Zero-point energy of ⁹Be²⁰⁹Bi from local energies

The ⁴Σ⁻ state of ⁹Be²⁰⁹Bi, not rotating and with electron spin ignored, is modelled in cm⁻¹ on the whole line by

H = −9.444 d²/dx² + V, V = 3383y² + 880y³ + 170y⁴, y = 1 − e⁻ˣ < 1.

Here x = 2.2(r − 2.54) for a bond length r in Å, and the reduced mass 8.6396 u gives the kinetic coefficient K = 9.444. V was fitted to CCSD(T)/def2-TZVPP energies from 2.16 to 3.11 Å (rms error 20 cm⁻¹ about its unrounded minimum) and made to keep a single well outside that range; the rounded numbers define H.

Enclose the lowest eigenvalue E₀, and test the spectroscopic formulas for ⁹Be²⁰⁹Bi against it. All claims are about this model, not about experiment.

Bounds, including any figure marked "at least", are rounded outwards (lower ones down, upper ones up). Slacks and percentages come from the printed numbers.

Expanding, V = 3383(x² − 0.7399x³ + 0.2434x⁴ + …). Perturbation theory then gives levels Y₀₀ + ωₑ(v + ½) − ωₑxₑ(v + ½)², with ωₑ = 2√(9.444·3383) = 357.48595, ωₑxₑ = 6.24539 and Dunham's constant Y₀₀ = −0.26890.

A Morse curve D(y − η)² has levels (2v + 1)√(KD)(1 − η) − K(v + ½)². With D = 2270 and η = −0.015, V minus that curve is about −0.5108 − 68.1y + 1113y² + 880y³ + 170y⁴, which is at least −1.53 (lowest at y = 0.030). So

E₀ ≥ √(9.444·2270)·1.015 − 9.444/4 − 1.53 ≥ 144.7.

For A = d/dx + W(y), H = K A†A + U with U = V − KW² + K(1 − y)dW/dy, so E₀ ≥ min U. A linear W repeats the Morse comparison. A term wy² in W would cancel the 880y³ at w ≈ 2.47, and keeps U bounded below for |w| < √(170/9.444) = 4.24. Take

W = −0.3694 + 18.86y + 2.457y²,
U ≈ 176.825 − 0.1155y − 5.492y² + 4.749y³ + 113y⁴.

U has minima 176.757 at y = −0.168 and 176.757 at y = 0.146, so E₀ ≥ 176.75. That removes 99% of the Morse bound's slack. It is still 0.17 under the best upper bound below, 176.919592. In an uncertified grid solution the discarded K⟨A†A⟩ accounts for 0.00056 cm⁻¹, and the rest is the mean of U above the bound.

From above, take φ = exp(−18.59x − 18.9e⁻ˣ). Integrating by parts, 37.8⟨yⁿ⁺¹⟩ = (0.62 − n)⟨yⁿ⟩ + n⟨yⁿ⁻¹⟩, so ⟨y⟩ = 0.01640, ⟨y²⟩ = 0.0262901, ⟨y³⟩ = −9.20×10⁻⁵ and ⟨y⁴⟩ = 0.002092. The kinetic energy is 9.444·18.59/2, and

E₀ ≤ ⟨H⟩ ≈ 87.7820 + 88.9395 − 0.0809 + 0.3557, at most 176.997.

The local energy Hφ/φ ≈ 177.58 − 67.83y + 9.509y² + 880y³ + 170y⁴ has variance σ² = 85.197. Also V ≥ 2320(y + 0.044)² − 14, which puts E₁ above 428.3. Temple's inequality, E₀ ≥ ⟨H⟩ − σ²/(E₁ − ⟨H⟩), then lowers ⟨H⟩ by 85.197/(428.3 − 176.997) ≈ 0.3390, to E₀ ≥ 176.657.

Now multiply φ by a polynomial F(y). Any positive ψ gives Barta's bound E₀ ≥ min Hψ/ψ, which is the factorization with W = −ψ′/ψ; a linear program chooses F for it. Temple's bound uses the F of lowest energy (Ritz's). Each slack is the distance below 176.919592, relative to the anharmonic shift |E₀ − ωₑ/2| = 1.82.

degree ≤ | Barta | slack | Temple | slack | Ritz (upper) | time
0 | −12290.6 | 685000% | 176.657 | 14% | 176.997 | 300 ms
2 | −5720.0 | 324000% | 176.70 | 12% | 176.991 | 400 ms
4 | −1826.9 | 110000% | 176.9149 | 0.26% | 176.92028 | 500 ms
6 | 94.0 | 4560% | 176.919583 | 0.00049% | 176.919592 | 700 ms
8 | 176.898 | 1.2% | 176.919587 | 0.00027% | 176.919592 | 1.1 s

Barta's certificate for degree ≤ 6 is F = 1 + 0.56y + 3.99y² + 12.62y³ + 17.88y⁴ + 10.117y⁵ + 2.093y⁶. Its local energy dips to 97.87 at y = −3.625, 97.41 at y = −1.681, 94.46 at y = −0.538 and 94.08 at y = 0.051, while φ has an rms width of 0.16 in y. Sturm's theorem shows that neither F nor (H − 94)(Fφ)/φ has a root with y ≤ 1.

Barta's bound passes Temple's for φ alone at degree 8. For ⁹Be²⁰⁹Bi the best enclosure is 176.919587 ≤ E₀ ≤ 176.919592 cm⁻¹. Hence ωₑ/2 = 178.74 is too high by at least 1.8, ωₑ/2 − ωₑxₑ/4 = 177.182 is too high by at least 0.26 and ωₑ/2 − ωₑxₑ/4 + Y₀₀ = 176.91273 is too low by at least 0.0068.

Gaps and ratios use the printed bounds unless stated. Intermediate decimals and uncertified values are each rounded from full precision. The final lower bound is the table's at degree 8, and the worked certificates are lower rungs.